Weighted clusters for the spin-1 bilinear-biquadratic model on a bond-depleted face-centred cubic lattice, J = (1, 0.5, 1), b = −2

Spins 1 sit on an infinite face-centred cubic lattice with 1/3 of its bonds removed. Its 3D cell has two sites (A1, A2), and A2(−1,1,0) is A2 shifted by (−1,1,0) cells. Each cell's eight bonds form three symmetry classes:
class 1, J₁ = 1: A1–A2, A1–A2(−1,1,0), A1–A2(1,0,1), A1–A2(0,1,1) (making sheets)
class 2, J₂ = 0.5: A1–A1(1,0,0), A2–A2(0,1,0) (making chains)
class 3, J₃ = 1: A1–A1(1,−1,0), A2–A2(1,−1,0) (making chains)
H = Σ J [Sᵢ·Sⱼ + b (Sᵢ·Sⱼ)²] counts each bond once, with b = −2 and ħ = 1. Bound the ground-state energy per site, e.

Bounds are rounded outwards (lower ones down, upper ones up). Unless stated otherwise, gaps and percentages come from the printed numbers.

Let c₁, c₂, c₃ be the means of ⟨S·S⟩ over each class and q₁, q₂, q₃ those of ⟨(S·S)²⟩ over each class. Then e = 2c₁ + 0.5 c₂ + c₃ − 4q₁ − q₂ − 2q₃. One bond has S·S = −2, −1, 1 at total spin 0, 1, 2, with levels −10, −3, −1 in classes 1 and 3; −5, −1.5, −0.5 in class 2. Term by term, e ≥ −3 × 10 − 5 = −35.0000.

Any state bounds e from above. These repeat a unit along the given cell vectors, perhaps with commuting or disjoint gates on top, so that interval arithmetic can evaluate them on the infinite lattice.
optimized unit | repeated by | e ≤
two unentangled spins | (1,0,0) (0,1,0) (0,0,1) | −14 + 10⁻⁶
one 10-site cluster | (2,−1,0) (1,1,1) (0,1,−1) | −15.3194
two 10-site clusters joined by four 3-site and two 2-site gates | (3,−1,1) (2,−1,−1) (0,2,0) | −15.7706

For Anderson's cluster bound, spread one cell's total couplings, 4 for c₁, 1 for c₂, 2 for c₃, −8 for q₁, −2 for q₂ and −4 for q₃, over the matching terms in a cluster, to make an operator W. Averaged over its symmetry copies, ⟨W⟩ = 2e in the ground state, so e ≥ λ/2 for its lowest eigenvalue λ. The weights can be tuned, and other terms added with weights that cancel over equivalent places, since neither changes that average. These are five of 33 clusters tried with tuned weights, each the best trade-off of bound and simplicity in its size range, except IV, picked as a weaker contrast:
I, a triangle with two of its 15 neighbours: A1, A2, A1(1,−1,0), A2(−1,1,0), A1(0,−1,0)
II, a class-3 bond with four of its twelve neighbours: A1, A1(1,−1,0), A2, A2(1,0,1), A1(1,0,0), A1(0,−1,0)
III, a triangle with five of its 15 neighbours: A1, A2, A1(1,−1,0), A2(−1,1,0), A2(1,−1,0), A1(−1,0,−1), A1(0,−1,−1), A1(0,−1,0)
IV, a class-3 bond with six of its twelve neighbours: A1, A1(1,−1,0), A2, A2(1,0,1), A1(1,0,0), A1(0,−1,0), A1(−1,1,0), A1(2,−2,0)
V, a class-3 bond with eight of its twelve neighbours: A1, A1(1,−1,0), A2, A2(1,0,1), A2(−1,1,0), A2(2,−1,1), A2(1,−1,0), A2(0,1,1), A1(1,0,0), A1(0,−1,0)

The table has certified lower bounds on e, with the number of free weights in brackets. The gap is from a row's best bound to the best trial state's energy, relative to 6.4373, that state's depth below the infinite-temperature energy −28/3.
cluster | sites | bonds by class | equal weights | tuned weights | added pair terms | added four-site terms | gap | seconds
I | 5 | 3+1+2 | −20.9588 | −20.2129 (6) | none free | none free | 69% | 0.1
II | 6 | 4+2+1 | −19.6450 | −19.6450 (2) | none free | none free | 60% | <0.1
III | 8 | 8+1+4 | −20.3357 | −18.3262 (20) | −18.1472 (30) | −18.1401 (81) | 37% | 8
IV | 8 | 4+2+3 | −19.9071 | −18.7852 (4) | −18.7852 (6) | none free | 47% | 0.6
V | 10 | 8+2+5 | −18.4804 | −17.8844 (10) | −17.7399 (18) | not run | 31% | 32
On V, tuned weights close 22% of the gap from −18.4804 and added pair terms 5.3%.

Number the sites of V from 1 to 10. Each row's terms share its weight evenly.
for | terms | equal weight | mean in a ground state of that W | tuned weight
c₁ | 1–3, 2–4 | 1 | −0.201 | 1.6
c₁ | 1–4, 2–3 | 1 | −0.201 | 1.7
c₁ | 1–5, 2–6 | 1 | −0.485 | 0.3
c₁ | 1–8, 2–7 | 1 | −0.485 | 0.4
c₂ | 1–9, 2–10 | 1 | −1.064 | 1
c₃ | 1–2 | 0.4 | −0.347 | −0.1
c₃ | 3–5, 4–6 | 0.8 | −0.912 | 1
c₃ | 3–7, 4–8 | 0.8 | −0.912 | 1.1
q₁ | 1–3, 2–4 | −2 | 1.925 | −1.9
q₁ | 1–4, 2–3 | −2 | 1.925 | −1.9
q₁ | 1–5, 2–6 | −2 | 2.283 | −2.1
q₁ | 1–8, 2–7 | −2 | 2.283 | −2.1
q₂ | 1–9, 2–10 | −2 | 2.869 | −2
q₃ | 1–2 | −0.8 | 1.905 | −3.7
q₃ | 3–5, 4–6 | −1.6 | 2.761 | −0.2
q₃ | 3–7, 4–8 | −1.6 | 2.761 | −0.1
Equal weights let q₃ be 1.905 on 1–2 but 2.761 on the equivalent 3–5. Tuning gives these two terms the weights −3.7 and −0.10, and both means become 2.704 in a mixture of the tuned W's lowest states. For total Sᶻ = 0, 1, 2, 3, 4, W's lowest levels are −35.7712, −35.5057, −35.5057, −34.7541, −34.7541, and no other sector goes below the least of them. With these rounded weights, interval Cholesky factorization proves W ≥ −35.7713, so e ≥ −17.8857. The table's −17.8844 comes from a separate certificate, with the weights tuned to seven decimals.

That optimum still tells apart operators that the lattice makes equivalent. Added terms equalize the sets (a), (b) and (c) in turn, each the best of up to four tried, using three of the eight further free weights.
set | added terms | mean just before its turn | weight
(a) | (S·S)² on 3–4 | 1.691 | −0.42
(a) | (S·S)² on 5–8, 6–7 | 2.118 | 0.42
(b) | S·S on 5–9, 6–10 | −0.153 | 1.31
(b) | S·S on 7–9, 8–10 | −0.549 | −1.31
(c) | (S·S)² on 5–9, 6–10 | 2.189 | 1.08
(c) | (S·S)² on 7–9, 8–10 | 2.107 | −1.08
The 16 earlier weights are now 1.96, 2.06, −0.26, 0.24, 1, 0.22, 0.92, 0.86, −1.5, −1.5, −2.74, −2.26, −2, −3.2, −0.24, −0.56. With this rounding, W ≥ −35.5546, so e ≥ −17.7773, a gain of 0.1084. With unrounded weights, the three steps bring 46%, 23% and 31% of the gain. The table's −17.7399 comes from a separate certificate, with all 18 free weights tuned to seven decimals.

The best lower bound is the table's entry for V with added pair terms, whose certificate isn't printed. So −17.7399 ≤ e ≤ −15.7706, which is 1.7706 to 3.7399 below the unentangled state's −14.
uncertified mean | optimum of cluster V | best trial state | difference × coefficient in e
c₁ | −0.2750 | −0.2995 | −0.0490
c₂ | −0.6356 | 0.0000 | 0.3178
c₃ | −0.8144 | −0.3366 | 0.4778
q₁ | 2.0922 | 2.1660 | −0.2952
q₂ | 2.4005 | 1.7697 | 0.6308
q₃ | 2.6442 | 2.2008 | 0.8868
The last column adds up to 1.9690, which differs from cluster V's gap of 1.9693 owing to rounding.

Retuning cluster III, without added terms, at other values of b gives these bounds, beside some of its uncertified means:
b | e ≥ | q₁ | q₂ | q₃
−3.5 | −30.6568 | 2.26 | 2.94 | 2.25
−3 | −26.5386 | 2.25 | 2.95 | 2.25
−2.5 | −22.4270 | 2.24 | 2.96 | 2.25
−1.5 | −14.2443 | 2.20 | 3.01 | 2.23
−1 | −10.2011 | 2.15 | 3.04 | 2.20
0 | −2.7524 | 1.58 | 2.84 | 1.62
Used as a trial state at another b, the original ground state has energy e + (2q₁ + 0.5 q₂ + q₃)(b + 2), which can't be below that row's bound. Since e ≤ −15.7706, b = 0 gives 2q₁ + 0.5 q₂ + q₃ ≥ (−2.7524 + 15.7706)/2 ≥ 6.509 and b = −3.5 gives 2q₁ + 0.5 q₂ + q₃ ≤ (−30.6568 + 15.7706)/(−1.5) ≤ 9.925.